Casimir inequalities for a spin-(1, ½, 3/2, ½) Heisenberg branched chain with four sites and two pendant spins per cell

Each cell n ∈ ℤ has spins aₙ, bₙ, cₙ and dₙ of lengths 1, ½, 3/2 and ½ (ħ = 1), and

H = Σₙ [3 (aₙ·bₙ + bₙ·cₙ) + 2 (bₙ·bₙ₊₁ + cₙ·dₙ)].

Bound the ground-state energy per cell, e, in exact rationals by adding angular momenta.

Bounds and percentage ranges are rounded outwards (lower ends down, upper ends up). The gap and percentages come from the printed bounds.

Averaged over n, let x = ⟨aₙ·bₙ⟩, y = ⟨bₙ·cₙ⟩, z = ⟨bₙ·bₙ₊₁⟩ and u = ⟨cₙ·dₙ⟩, so that e = 3x + 3y + 2z + 2u. A block here is two groups of spins, with one coupling inside each and one between them. The pairs in a group of total length A add up to [A(A + 1) − Σs(s + 1)]/2, and groups of lengths A ≥ B have a scalar product in [−B(A + 1), AB]. A block's lowest level is a linear inequality on the means, and a linear program combines these.

Single bonds give x ≥ −1, y ≥ −5/4, z ≥ −3/4 and u ≥ −5/4, so e ≥ −3 − 15/4 − 3/2 − 5/2 = −43/4 = −10.75.

Blocks of three spins:
- b₁·(a₁ + c₁) ≥ −½×(5/2 + 1), so x + y ≥ −7/4 (the last optimum had −9/4).
- b₂·(b₁ + a₂) ≥ −½×(3/2 + 1), so x + z ≥ −5/4 (was −7/4).
- b₁·(c₁ + b₂) ≥ −½×(2 + 1), so y + z ≥ −3/2 (was −2).
Then e = 2(x + y) + (x + z) + (y + z) + 2u ≥ −7/2 − 5/4 − 3/2 − 5/2 = −35/4 = −8.75. An optimal point is x = −3/4, y = −1, z = −1/2, u = −5/4.

Blocks of four spins:
- b₁·(a₁ + c₁ + b₂) ≥ −½×(3 + 1), so x + y + z ≥ −2 (was −9/4).
Then e = (x + y) + 2(x + y + z) + 2u ≥ −7/4 − 4 − 5/2 = −33/4 = −8.25. An optimal point is x = −1/2, y = −5/4, z = −1/4, u = −5/4. Such blocks of five or six gain nothing in x, y, z and u alone.

All two-group blocks of up to six among nine consecutive spins (ordered a₁, b₁, c₁, d₁, a₂, …), with 26 unknowns, stay at −33/4.

From above, take products of blocks in which two groups at full length are coupled to their least total spin. The projection theorem gives the moments, and a bond between blocks has their product. Periods of 1 and 2 cells were searched.
- Single spins, repeated every two cells: point a₁, c₁, b₂, d₂ up and b₁, d₁, a₂, c₂ down. Then x = −1/2, y = −3/4, z = −1/4 and u = −3/4, so e ≤ −23/4 = −5.75.
- Pairs, repeated every two cells: couple c₁ with d₁ to total spin 1, pointing up, so that ⟨c₁·d₁⟩ = −5/4, ⟨cᶻ₁⟩ = 5/4 and ⟨dᶻ₁⟩ = −1/4; likewise c₂ with d₂, pointing down; point a₁, b₂ up and b₁, a₂ down. Then x = −1/2, y = −5/8, z = −1/4 and u = −5/4, so e ≤ −51/8 = −6.375.
- Up to five spins, repeated every two cells: couple a₁ + c₁ (spin 5/2) with b₁ + d₁ (spin 1) to total spin 3/2, pointing up, so that, for example, ⟨a₁·b₁⟩ = −7/10, ⟨b₁·c₁⟩ = −21/20, ⟨aᶻ₁⟩ = 21/25, ⟨cᶻ₁⟩ = 63/50 and ⟨bᶻ₁⟩ = −3/10; likewise a₂ + c₂ with b₂ + d₂, pointing down. Then x = −7/10, y = −21/20, z = −9/100 and u = −21/20, so e ≤ −753/100 = −7.53.

Numerically, locally translation-invariant density matrices on 9 spins certify e ≥ −7.991 (3 s for the best cluster tried), and a matrix-product state of bond dimension 32 certifies e ≤ −7.924 (2 s). The gap between the rational bounds −33/4 and −753/100 is 0.720, about 9.1% of |e| ≈ 7.924. By the numerical bounds, the rational lower bound's own error is 35 to 46% of that gap.

The matrix-product state has x = −0.6928, y = −1.0077, z = −0.1786 and u = −1.2328 (uncertified). Its excess over −33/4 is the sum of each inequality's slack times its multiplier:

inequality | slack | multiplier | product
x + y ≥ −7/4 | 0.0495 | 1 | 0.0495
x + y + z ≥ −2 | 0.1209 | 2 | 0.2418
u ≥ −5/4 | 0.0172 | 2 | 0.0344

These products, from the rounded means, add up to 0.3257.

With coupling J on the z and u bonds, e = 3x + 3y + Jz + Ju. Other blocks then matter too:
- b₂·(b₁ + a₂ + c₂ + b₃) ≥ −½×(7/2 + 1), so x + y + 2z ≥ −9/4.
- b₂·(b₁ + b₃) ≥ −½×(1 + 1), so z ≥ −1/2.

J | optimal x, y, z, u | e ≥
0 to 6 | −1/2, −5/4, −1/4, −5/4 | −21/4 − (3/2)J
6 to 12 | −1/2, −3/4, −1/2, −5/4 | −15/4 − (7/4)J